A local average in the Ising antiferromagnet in a field on the rutile net

The infinite rutile net has sites A to F in each cell (x,y,z). The bonds are A–B(1,0,0), A–C(0,−1,0), A–D, A–D(0,0,−1), A–E, A–E(0,0,−1), B–F, B–F(0,0,−1), C–F, C–F(0,0,−1), D–F(1,−1,0), E–F and their translates, where a bare letter means cell 0. Each site has a spin + or −, and δᵢⱼ is 1 for equal spins and 0 otherwise, while uᵢ is 1 for + and 0 for −. The Boltzmann weight has a factor (2/3)^δᵢⱼ for each bond and (5/3)^uᵢ for each site. Up to a shift of the energy's zero, that is H = −ΣJσᵢσⱼ − hΣσᵢ with βJ = −0.203 and βh = 0.255. Bound ⟨uᵢ⟩ on site D, averaged over the lattice's symmetries, in any periodic Gibbs state.

Bounds are rounded outwards (lower ones down, upper ones up), and the gaps between them come from the printed numbers.

Averaging over lattice symmetries keeps a state Gibbs. In a Gibbs state any finite set of free sites has Boltzmann probabilities given its boundary (the Dobrushin–Lanford–Ruelle equations), but the boundary's distribution is unknown. So any quantity's average lies between its least and greatest conditional mean, and terms that average to zero by symmetry may be added to it first. The tables give these conditional means, with one boundary state for each distinct row of means, and in each ⟨X⟩ is the wanted average.

Let site 0 = B be free, with the boundary 1 = A(−1,0,0), 2 = F, 3 = F(0,0,−1). Take X = u₀.
boundary | odds +:− | X
+++ | 40:81 | 40/121
++− | 10:9 | 10/19
+−− | 5:2 | 5/7
−−− | 45:8 | 45/53
X is least at +++, so ⟨X⟩ ≥ 40/121. X is greatest at −−−, so ⟨X⟩ ≤ 45/53.

Let sites 0 = A and 1 = B(1,0,0) be free, with the boundary 2 = C(0,−1,0), 3 = D, 4 = D(0,0,−1), 5 = E, 6 = E(0,0,−1), 7 = F(1,0,0), 8 = F(1,0,−1). Take X = u₁, Y = u₀, V = (u₇ + u₈)/2 and W = (u₂ + u₃ + u₄ + u₅ + u₆)/5. By symmetry ⟨Y⟩ = ⟨V⟩ and ⟨X⟩ = ⟨W⟩.
boundary | odds ++:+−:−+:−− | X | Y | V | W | X − (17/23)(Y − V) + (23/27)(X − W) | X − (7/13)(Y − V) + (3/5)(X − W)
+++++++ | 3200:6480:21870:19683 | 0.4893 | 0.1889 | 1 | 1 | 0.654 | 0.620
++++++− | 1600:1440:10935:4374 | 0.683143 | 0.165677 | 1/2 | 1 | 0.660 | 0.67305
+++++−− | 1600:640:10935:1944 | 0.829 | 0.148 | 0 | 1 | 0.574 | 0.647
++++−++ | 800:1620:2430:2187 | 0.459 | 0.344 | 1 | 4/5 | 0.653 | 0.608
++++−+− | 400:360:1215:486 | 0.6562 | 0.3088 | 1/2 | 4/5 | 0.675 | 0.673
++++−−− | 400:160:1215:216 | 0.811 | 0.281 | 0 | 4/5 | 0.613 | 0.666
+++−−++ | 200:405:270:243 | 235/559 | 0.541 | 1 | 3/5 | 0.607 | 0.560
+++−−+− | 100:90:135:54 | 235/379 | 190/379 | 1/2 | 3/5 | 0.636 | 0.631
+++−−−− | 100:40:135:24 | 235/299 | 140/299 | 0 | 3/5 | 0.598 | 0.645
++−−−++ | 200:405:120:108 | 320/833 | 605/833 | 1 | 2/5 | 0.57296 | 0.522
++−−−+− | 50:45:30:12 | 80/137 | 95/137 | 1/2 | 2/5 | 0.598 | 0.590
++−−−−− | 75:30:45:8 | 60/79 | 105/158 | 0 | 2/5 | 0.575 | 0.617
+−−−−++ | 600:1215:160:144 | 0.359 | 0.857 | 1 | 1/5 | 0.600 | 0.531
+−−−−+− | 150:135:40:16 | 190/341 | 285/341 | 1/2 | 1/5 | 0.613 | 0.591
+−−−−−− | 675:270:180:32 | 0.7390 | 0.8168 | 0 | 1/5 | 0.594 | 0.623
−−−−−++ | 5400:10935:640:576 | 0.34414 | 0.93072 | 1 | 0 | 0.689 | 0.588
−−−−−+− | 1350:1215:160:64 | 0.5414 | 0.9197 | 1/2 | 0 | 0.692 | 0.640
−−−−−−− | 6075:2430:720:128 | 0.7265 | 0.9093 | 0 | 0 | 0.673 | 0.673
X − (17/23)(Y − V) + (23/27)(X − W) is least at ++−−−++, so ⟨X⟩ ≥ 0.5729. X − (7/13)(Y − V) + (3/5)(X − W) is greatest at ++++++−, so ⟨X⟩ ≤ 0.6731.

Using every such identity gives a linear program for the boundary states' probabilities. Each row below adds one set of free sites, which replaces any that it contains. Gaps are relative to |⟨uᵢ⟩ − 1/2|, the distance from random states, which is 0.120 at the last row's midpoint.
region added | unknowns | ⟨uᵢ⟩ ≥ | ⟨uᵢ⟩ ≤ | gap | time
each single site | 27 | 0.563 | 0.669 | 88% | 0.01 s
A, B(1,0,0) | 48 | 0.585 | 0.649 | 53% | 0.01 s
D(0,0,−1), A | 144 | 0.604 | 0.634 | 25% | 0.04 s
D(0,0,−1), E(0,0,−1), A | 108 | 0.607 | 0.633 | 22% | 0.03 s
C(0,−1,0), A, B(1,0,0) | 118 | 0.607 | 0.633 | 22% | 0.03 s
D(0,0,−1), E(0,0,−1), A, B(1,0,0) | 218 | 0.613 | 0.628 | 13% | 0.07 s
D(0,0,−1), E(0,0,−1), A, D, E | 290 | 0.614 | 0.626 | 10% | 0.1 s
D(0,0,−1), E(0,0,−1), A, D, E, B(1,0,0) | 234 | 0.6151 | 0.6247 | 8.0% | 0.2 s
D(0,0,−1), E(0,0,−1), C(0,−1,0), A, D, E, B(1,0,0) | 216 | 0.6151 | 0.6242 | 7.6% | 0.4 s

In row 7, the range is [0.364, 0.819] from one region and its own symmetries alone, [0.592, 0.642] with identities between single sites and [0.612, 0.628] with those between pairs. The largest shifts, in total variation, that each neighbour alone can cause in a site's distribution sum to as much as 6×75/376 ≈ 1.20, so Dobrushin's criterion does not apply. With the weight (2/3)^(δᵢⱼ) changed to w^(δᵢⱼ), row 7 gives [0.067, 0.976] at w = 1/3, [0.608, 0.865] at w = 1/2, [0.603, 0.605] at w = 4/5 and [0.608, 0.609] at w = 7/8.